Three spinless fermions in a box with a barrier, in one dimension

Three spinless fermions (ħ = m = 1) move in the continuum between hard walls at x = ±3, in the potential v(x) = 0.5χ[−0.25, 0.25], where χ is 1 on its interval and 0 elsewhere. They have the Gaussian repulsion w(r) = 0.5 exp(−4r²). E is the lowest level, and E′ the second level.

Bounds, including those on one-particle levels and Onsager's cost, are rounded outwards (lower ones down, upper ones up). Tabulated gaps come from the printed numbers.

The lowest one-particle levels are:
orbital | free wavenumber | energy to first order in v | certified at least
1 | (1/6)π | 0.137 + 0.083 | 0.211
2 | (1/3)π | 0.548 + 0.002 | 0.550
3 | (1/2)π | 1.234 + 0.079 | 1.314
4 | (2/3)π | 2.193 + 0.007 | 2.200
5 | (5/6)π | 3.427 + 0.072 | 3.501
Dropping w gives E ≥ 0.211 + 0.550 + 1.314 = 2.075.

Onsager: w is positive definite, so the three particles with countercharges 0.6, 0.5 and 0.6 at −1.75, 0 and 1.75 have energy ≥ 0, self-terms included. In place of their repulsion, v gains 0.6w(|x + 1.75|) + 0.5w(|x|) + 0.6w(|x − 1.75|), at a cost of ½(3 + 0.6² + 0.5² + 0.6²)w(0) + 0.6w(1.75) + 0.36w(3.5) ≤ 0.993. The new levels give E ≥ 0.348 + 0.703 + 1.486 − 0.993 = 1.544, worse than dropping w.

A preliminary trial state gives E ≤ 2.11. Bazley's inequality w ≥ P[P(w + c)⁻¹P]⁻¹P − c holds for any projection P and shift c > 0. If P keeps the orbital products with energy under the cutoff 2.11 + 3c, all others stay at or above 2.11, and a finite matrix gives the bound. Projected singly, the pairs in the orbitals (1,2,3), even or odd under exchange, would trade means for harmonic means:
pair | number | ⟨w⟩ | 1/⟨1/(w + 0.2)⟩ − 0.2
(1,2) odd | 1 | 0.0788 − 0.0742 ≈ 0.0046 | 0.0028
(1,3) odd | 1 | 0.0743 − 0.0626 ≈ 0.0117 | 0.0070
(2,3) odd | 1 | 0.071 − 0.056 ≈ 0.015 | 0.009
First order is about 2.075 + 0.0046 + 0.0117 + 0.015 ≈ 2.106. The cutoff 2.71 keeps one state and gives 2.093. The best trial state's main configurations in the first eight orbitals have these uncertified weights.
orbitals | energy | in that matrix's lowest state | in the best trial state
(1,2,3) | 0.211 + 0.550 + 1.314 = 2.075 | 1.0000 | 0.9998
all others | – | under 0.0005 | 0.0002

Rayleigh–Ritz gives upper bounds, and gaps are relative to w's effect, 0.0306.
c | cutoff | states | lower | upper | gap | time
0.2 | 2.71 | 1 | 2.093 | 2.107 | 46% | 60 ms
0.7 | 4.21 | 4 | 2.1009 | 2.1062 | 17% | 50 ms
1.5 | 6.61 | 11 | 2.1036 | 2.1060 | 7.8% | 40 ms
3 | 11.11 | 31 | 2.10490 | 2.10577 | 2.8% | 50 ms
7 | 23.11 | 120 | 2.10550 | 2.10563 | 0.42% | 70 ms
15 | 47.11 | 407 | 2.105585 | 2.105599 | 0.046% | 0.24 s
So 2.105585 ≤ E ≤ 2.105599. Even without w, the enclosures of the orbital energies would leave a gap of 7.5×10⁻⁶. The trial state has ⟨Σw⟩ ≈ 0.0296 and largest natural occupations 1.000, 1.000, 1.000, under 0.001.

The same method encloses the other states.
state | bound without w | main orbitals and weight | lower | upper | minus E
second level | 2.961 | (1,2,4), over 99% | 3.002549 | 3.002560 | [0.896950, 0.896975]
third level | 3.725 | (1,3,4), over 99% | 3.773734 | 3.773752 | [1.668135, 1.668167]

Other repulsions give:
w | E | E′ − E
0.05 exp(−4r²) | [2.07837, 2.07839] | [0.88737, 0.88740]
0.125 exp(−4r²) | [2.08299, 2.08301] | [0.88898, 0.88901]
0.25 exp(−4r²) | [2.09061, 2.09062] | [0.89166, 0.89169]
0.75 exp(−4r²) | [2.12022, 2.12024] | [0.90216, 0.90219]